Bounding H² instead of H: four Pauli strings on two qubits

Each site has a spin ½ with Pauli matrices X, Y, Z, and a string is a product of these. Enclose the lowest eigenvalue E₀ of
  (a) H = 2Z₁X₂ − Y₁X₂ + Z₁Z₂ − Z₁Y₂
  (b) H = −2Z₁X₂ + 3Y₁X₂ − 3Z₁Z₂ − Z₁Y₂
  (c) H = 3Z₁X₂ + Y₁X₂ + 3Z₁Z₂ + Z₁Y₂

Bounds are rounded outwards (lower ones down, upper ones up). Percentages come from the rounded numbers as printed.

(a) A sum Σ aP of mutually anticommuting strings squares to Σ a², so it is at least −√(Σ a²). Splitting the terms into such groups,
  2Z₁X₂ + Z₁Z₂ − Z₁Y₂ ≥ −√(4 + 1 + 1) = −√6
  −Y₁X₂ ≥ −1
and E₀ ≥ −1 − √6 ≥ −3.4495.

In H², only commuting pairs leave cross terms:
  2(−Y₁X₂)(Z₁Z₂) = −2X₁Y₂
  2(−Y₁X₂)(−Z₁Y₂) = −2X₁Z₂
So H² = 7 − 2X₁Y₂ − 2X₁Z₂.

Grouping again,
  −2X₁Z₂ − 2X₁Y₂ ≤ √(4 + 4) = 2√2
Thus H² ≤ 7 + 2√2 and E₀ ≥ −3.1351.

For an upper bound, take the state (unnormalized, with Z = 1 on ↑):
  (2 + 2i)|↑↑⟩ − 6|↑↓⟩ + (−2 − 6i)|↓↑⟩ + (−3 − 2i)|↓↓⟩ on sites 1 and 2, with ⟨Y₁X₂⟩ = 76/97, ⟨Z₁X₂⟩ = −60/97, ⟨Z₁Y₂⟩ = 52/97, ⟨Z₁Z₂⟩ = −55/97
This gives ⟨H⟩ = 2·(−60/97) − 76/97 − 55/97 − 52/97 = −303/97 ≤ −3.1237.

Hence −3.1351 ≤ E₀ ≤ −3.1237, a gap of 0.36% of the trial energy's depth below the spectrum's mean (at 0). Numerically (uncertified) E₀ ≈ −3.1350, so the upper bound has over 99% of the slack.

(b) Grouping the terms,
  −2Z₁X₂ − 3Z₁Z₂ − Z₁Y₂ ≥ −√(4 + 9 + 1) = −√14
  3Y₁X₂ ≥ −3
and E₀ ≥ −3 − √14 ≥ −6.7417.

The cross terms are
  2(3Y₁X₂)(−3Z₁Z₂) = −18X₁Y₂
  2(3Y₁X₂)(−Z₁Y₂) = 6X₁Z₂
So H² = 23 − 18X₁Y₂ + 6X₁Z₂.

Grouping again,
  6X₁Z₂ − 18X₁Y₂ ≤ √(36 + 324) = 6√10
Thus H² ≤ 23 + 6√10 and E₀ ≥ −6.4788.

For an upper bound, take the state:
  6|↑↑⟩ + (1 + i)|↑↓⟩ + (1 + i)|↓↑⟩ − 6i|↓↓⟩ on sites 1 and 2, with ⟨Y₁X₂⟩ = −18/19, ⟨Z₁X₂⟩ = ⟨Z₁Y₂⟩ = 6/19, ⟨Z₁Z₂⟩ = 17/19
This gives ⟨H⟩ = −2·(6/19) + 3·(−18/19) − 3·(17/19) − 6/19 = −123/19 ≤ −6.4736.

Hence −6.4788 ≤ E₀ ≤ −6.4736, a gap of 0.080% of the trial energy's depth below the spectrum's mean (at 0). Numerically E₀ ≈ −6.47871, so the upper bound has 98% of the slack.

(c) Grouping the terms,
  3Z₁X₂ + 3Z₁Z₂ + Z₁Y₂ ≥ −√(9 + 9 + 1) = −√19
  Y₁X₂ ≥ −1
and E₀ ≥ −1 − √19 ≥ −5.3589.

The cross terms are
  2(Y₁X₂)(3Z₁Z₂) = 6X₁Y₂
  2(Y₁X₂)(Z₁Y₂) = −2X₁Z₂
So H² = 20 + 6X₁Y₂ − 2X₁Z₂.

Grouping again,
  −2X₁Z₂ + 6X₁Y₂ ≤ √(4 + 36) = 2√10
Thus H² ≤ 20 + 2√10 and E₀ ≥ −5.1308.

For an upper bound, take the state:
  (2 − i)|↑↑⟩ − 6|↑↓⟩ + (−1 + 6i)|↓↑⟩ + (−1 + 2i)|↓↓⟩ on sites 1 and 2, with ⟨Y₁X₂⟩ = −66/83, ⟨Z₁X₂⟩ = −50/83, ⟨Z₁Y₂⟩ = −20/83, ⟨Z₁Z₂⟩ = −63/83
This gives ⟨H⟩ = 3·(−50/83) − 66/83 + 3·(−63/83) − 20/83 = −425/83 ≤ −5.1204.

Hence −5.1308 ≤ E₀ ≤ −5.1204, a gap of 0.20% of the trial energy's depth below the spectrum's mean (at 0). Numerically E₀ ≈ −5.1307, so the upper bound has over 99% of the slack.